Two unequal rooms joined by one door

The hard box 0 < x < 7, 0 < y < 3 has a thin hard wall at x = 5, open for 0 < y < 1. Bound the lowest levels of the continuum −∇².

Bounds, including those on the lowest level's shift, are rounded outwards (lower ones down, upper ones up). Gaps, percentages and the shift come from the printed numbers.

Without the wall, the first levels are 58π²/441 = 1.298 and 85π²/441 = 1.902. With the door shut, the first is 34π²/225 = 1.4914069. At energy E, the mode sin qy with q = mπ/3 has κ = √(q² − E), and with unit value at the wall and zero at both ends, its slope drops there by D = κ(coth 5κ + coth 2κ).

Weinstein's method lowers the levels by relaxing ψ = 0 on the wall to the single condition ∫gψ dy = 0. Take g = 12 on (1, 1.25) and 5 on (1.25, 3), so that G = ∫g sin qy dy = [12 cos(q) − 7 cos(5q/4) − 5 cos(3q)]/q. At E = 1.48:

m | κ | D | G | G²/D ≤
1 | 0.619175i | −13.32 | 8.774 | −5.779
2 | 1.7048 | 3.413 | −2.3576 | 1.629
3 | 2.8965 | 5.793 | −0.653 | 0.074
4 | 4.008 | 8.016 | −3.4616 | 1.495
5 | 5.093 | 10.19 | 0.809 | 0.065
6 | 6.164 | 12.33 | 1.114 | 0.101
7 | 7.229 | 14.46 | 2.423 | 0.407
8 | 8.289 | 16.58 | −0.895 | 0.049
9 | 9.346 | 18.69 | −1.268 | 0.087
10 | 10.40 | 20.80 | −1.629 | 0.128

The later terms add at most 0.299, for a total of at most −1.445. A negative total means that the constraint removes the one level below E, so λ₁ ≥ 1.48. From above, let ψ solve −∇²ψ = Eψ in each room. Across the door it is piecewise linear, with 0 at the ends and 1 at 0.5. Its transform is F = [4 sin(q/2) − 2 sin(q)]/q². At E = 1.49:

m | κ | D | F | F²D ≤
1 | 0.62719797i | −111.737 | 0.24434 | −6.670
2 | 1.702 | 3.408 | 0.395 | 0.532
3 | 2.89475 | 5.7896 | 0.40528 | 0.951
4 | 4.007 | 8.014 | 0.296 | 0.703
5 | 5.092 | 10.18 | 0.136 | 0.189
7 | 7.228 | 14.46 | −0.0695 | 0.070
8 | 8.288 | 16.58 | −0.074 | 0.091
9 | 9.345 | 18.69 | −0.045 | 0.038
10 | 10.40 | 20.80 | −0.016 | 0.006
11 | 11.454 | 22.91 | −0.002 | 0.001

The modes that the table skips have F = 0. The later terms add at most 0.055, for a total of at most −4.034. This has the sign of ∫|∇ψ|² − Eψ², so λ₁ ≤ 1.49. With several functions of each kind the sums become matrices, whose negative eigenvalues count the levels. The first row below starts afresh, with a constant g on each piece of wall and a single hat function in each door, and later rows subdivide these, most finely near the wall's tips.

functions g, ψ | λ₁ | λ₂ | λ₃ | λ₄ | λ₁'s gap/shift | time
1, 1 | 1.4779 to 1.4879 | 2.597 to 2.660 | 3.29 to 3.50 | 4.41 to 4.61 | 185% | 0.1 s
4, 2 | 1.4849 to 1.4868 | 2.644 to 2.655 | 3.447 to 3.479 | 4.573 to 4.594 | 35% | 0.1 s
7, 5 | 1.48577 to 1.48616 | 2.649 to 2.652 | 3.460 to 3.468 | 4.580 to 4.586 | 7.2% | 0.1 s
14, 12 | 1.485960 to 1.485994 | 2.650 to 2.651 | 3.463 to 3.465 | 4.582 to 4.584 | 0.63% | 0.2 s

The shift of λ₁ from the shut room is 0.005412 to 0.005447, and the table divides by the first. That is 2.8% of what removing the wall would give, with 33% of it open.